Is there a gap in a four-state chain with the moves 01 ↔ 02 ↔ 20 and 03 ↔ 21?

Each site of an infinite chain has the states |0⟩, |1⟩, |2⟩, |3⟩, and H = Σhᵢ, where hᵢ acts on 2 consecutive sites as P₁ + P₂ + P₃, with orthogonal projectors on
P₁: |01⟩ − |02⟩ + 2|20⟩
P₂: 2|03⟩ − |21⟩
P₃: the span of |11⟩, |30⟩, |31⟩
Bound Δ, the infimum of the positive spectrum over all finite defects and domain walls between zero-energy states.

All bounds are rounded outwards (lower ones down, upper ones up). The percentage width comes from the printed bounds.

The moves conserve the count N(1) + N(2) + 2N(3). Up to period 3, the repeating patterns on which no term acts are 0, 2, 3, 23, 223 and 233.

Upper bounds. H maps a finite defect in such patterns only to other shapes and positions of it, and any positive level among these is at least Δ. A search of hundreds of defects for low levels gave these examples:
- …333 0 333… and …333 21 333… form a closed class, which stays in place. On it 5H = [[9,−2], [−2,1]]. Here the lowest level is (5 − 2√5)/5 ≤ 0.1056.
- …333 01 333…, …333 02 333…, …333 20 333… and …333 221 333… form a closed class, which stays in place. On it 30H = [[35,−5,10,0], [−5,35,−10,0], [10,−10,44,−12], [0,0,−12,6]]. Here the lowest level is (15 − √195)/15 ≤ 0.06906.
- …333 001 333… belongs to a closed class of 23 shapes, which stays in place. Here the lowest level is at most 0.05398.
- …000 333… reaches more than 1000 shapes. Keeping 3, 10, 40, 200, 1000 of them, always adding the narrowest neighbour (widths up to 2, 3, 5, 6, 7), and minimizing ⟨H²⟩/⟨H⟩, which ignores zero modes, gives Δ ≤ 0.553, 0.271, 0.0183, 0.0178, 0.0176.

On 3 sites, h₁+h₂ splits the strings on which it acts into connected classes. Those with the lowest nonzero levels are:
001 002 010 020 200: [[1,−1,0,2,0], [−1,1,0,−2,0], [0,0,1,−1,2], [2,−2,−1,5,−2], [0,0,2,−2,4]]/6, eigenvalues 0 (×3), 2/3, 4/3
003 011 012 021 022 201 202 220: [[24,0,0,−12,0,0,0,0], [0,35,0,−5,0,10,0,0], [0,0,5,0,−5,0,10,0], [−12,−5,0,11,0,−10,0,0], [0,0,−5,0,5,0,−10,0], [0,10,0,−10,0,25,−5,10], [0,0,10,0,−10,−5,25,−10], [0,0,0,0,0,10,−10,20]]/30, characteristic polynomial x³(x − 1)(45x⁴ − 180x³ + 251x² − 142x + 27), eigenvalues 0 (×3), 0.400, 0.752, 1, 1.25, …
013 023 203 221: [[5,−5,10,0], [−5,5,−10,0], [10,−10,44,−12], [0,0,−12,6]]/30, characteristic polynomial x²(15x² − 30x + 7), eigenvalues 0 (×2), (15 − 2√30)/15, (15 + 2√30)/15
030 210 (and 1 more with this spectrum): [[9,−2], [−2,1]]/5, characteristic polynomial 5x² − 10x + 1, eigenvalues (5 − 2√5)/5, (5 + 2√5)/5
031 211: [[9,−2], [−2,6]]/5, eigenvalues 1, 2
032 212 (and 2 more with this spectrum): [[4,−2], [−2,1]]/5, eigenvalues 0, 1
301 302 320: [[7,−1,2], [−1,7,−2], [2,−2,4]]/6, characteristic polynomial (x − 1)(3x² − 6x + 2), eigenvalues (3 − √3)/3, 1, (3 + √3)/3

Lower bounds. Let εₘ be the least nonzero level of m consecutive terms with open ends. Terms more than 1 apart commute, so their products are ≥ 0, and ‖h‖ ≤ 1. Squaring the block and adding its translates, as Knabe did, then gives Δ ≥ (mεₘ − 1)/(m − 1), which no length below makes positive. More flexibly, a semidefinite program makes Σᵢⱼhᵢhⱼ/(m − |i − j|) − γΣhᵢ/m + Y⊗1 − 1⊗Y ≥ 0 on the block, where Y acts on the excited states of m − 1 terms, within each class of strings that they connect. Over all translates Y cancels and only distant products are missing, so H² ≥ γH and Δ ≥ γ.
m | largest matrix | εₘ ≥ | in the class of | unknowns in Y | γ | seconds
2 | 8 | 0.1055 | 030 | 5 | fails (≈ −0.79) | 0.03
3 | 22 | 0.0242 | 0303 | 55 | fails (≈ −0.17) | 0.1
4 | 67 | 0.0188 | 00033 | 547 | fails (≈ −0.018) | 0.6
5 | 232 | 0.0179 | 000033 | 5985 | 0.0109 | 56

What mattered at m = 5. Each version of that inequality is limited by a worst block state (uncertified), whose products at distance 0, 1, … add up to about the best γ, in units of its energy. With Y = 0 it has 17, 28, 17, 24, 14% of its energy on successive terms, whereas Y forces equal shares.
version | % of its energy in the leading parts of h | products by distance | γ
Y = 0 | P₁: 41, P₂: 31, P₃: 28 | 1.000, −1.249, 0.055, 0.005, 0.001 | none
no products beyond distance 1 | P₃: 51, P₂: 49 | 1.000, −1.320 | none
full | P₃: 43, P₂: 39, P₁: 18 | 1.0000, −1.1021, 0.1043, 0.0086, 0.0002 | 0.0109

So 0.0109 ≤ Δ ≤ 0.0176, a width of 38% of the upper bound.